Particular solutions in a notched heptagon

The vertices are A(0, 0), B(5, 3), C(9, 6), D(2, 6), E(6, 8), F(2, 9) and G(1, 6), anticlockwise. Enclose the lowest eigenvalues of the continuum −∇² with hard walls.

Bounds are rounded outwards (lower ones down, upper ones up), and the relative error ε is rounded up.

In polar coordinates about a corner, with θ = 0 on the next side and continuous across the polygon, write [ν] = J_ν(0.993r) sin νθ. If ν is a multiple of 180°/angle, this vanishes on both adjacent sides. The sum u of the terms below solves −∇²u = 0.993²u exactly, and is fitted to be small on the walls. Every fit starts from an accurate finite-element estimate of the level.

corner | angle | terms | r, θ at (3, 4) | value there
A | 49.57° | 2.54[3.631] | 5.000, 22.2° | 1.0291
B | 174.09° | 0.09[1.034] + 0.82[2.068] + 0.24[3.102] | 2.236, 116.6° | −0.2295
C | 36.87° | −0.91[4.882] | 6.325, 18.4° | −0.3429
D | 333.43° | 0.46[0.540] − 0.4[1.080] + 0.61[1.620] − 0.43[2.159] − 0.03[2.699] + 0.55[3.779] | 2.236, 270.0° | 0.6871
E | 40.60° | −0.58[4.433] | 5.000, 67.2° | 0.1739
F | 94.40° | 0.4[1.907] | 5.099, 29.7° | −0.0053
G | 171.03° | −0.7[1.052] − 0.21[2.105] + 0.71[3.157] | 2.828, 54.5° | −0.3142

side | u at its midpoint, corner by corner | proved bound on its size along the side
AB | −0.032 − 0.310 + 0.047 − 0.058 + 0.352 = −0.001 | 0.059
BC | −0.0696 + 0.0938 − 0.0127 − 0.1009 + 0.0927 = 0.0033 | 0.013
CD | −0.480 + 0.465 − 0.007 + 0.048 − 0.055 = −0.029 | 0.059
DE | −0.500 + 0.138 + 0.214 + 0.168 − 0.040 = −0.020 | 0.045
EF | −0.535 − 0.112 + 0.238 + 0.057 + 0.358 = 0.006 | 0.027
FG | −0.035 − 0.071 + 0.182 + 0.139 − 0.163 = 0.052 | 0.055
GA | −0.094 + 0.069 − 0.052 + 0.100 − 0.017 = 0.006 | 0.038

On the disc of radius 1.85 about (3, 4), the angular mean of u is 0.998 J₀(0.993r), whose square integrates to 0.998²π×1.85²(J₀² + J₁²), with J₀ = 0.318 and J₁ = 0.582 at the rim. So ‖u‖ ≥ 2.17. Then ε = (wall maximum)√area/‖u‖ ≤ 0.059√33/2.17 ≤ 0.16, and Moler–Payne puts a level between 0.993²/(1 ± ε), in [0.85, 1.18]. It is λ₁, since finite elements prove λ₂ ≥ 1.88. Longer sums, with the wavenumber refitted, give:

terms | relative error ε | lower | upper | time
24 | 0.088 | 0.91 | 1.09 | 0.7 s
32 | 0.0046 | 0.9989 | 1.0082 | 0.9 s
40 | 0.0013 | 1.0022 | 1.0049 | 0.9 s
48 | 0.00051 | 1.0030 | 1.0041 | 1.0 s

With one corner left out and all 40 terms placed at the others, ε is useless without D (ν = 0.540), 0.020 without B (ν = 1.034), 0.0094 without G (ν = 1.052), 0.0032 without F (ν = 1.907), 0.0015 without C (ν = 4.882), 0.0015 without E (ν = 4.433) and 0.0013 without A (ν = 3.631).

Higher levels are enclosed in the same way, and numbered by finite-element bounds on their neighbours.

level | the one before ≤ | the next ≥ | ε, 48 terms | enclosure
2 | 1.01 | 2.62 | 0.00040 | 1.9001 to 1.9018
3 | 1.91 | 3.12 | 0.0033 | 2.657 to 2.676
4 | 2.67 | 3.18 | 0.0066 | not identified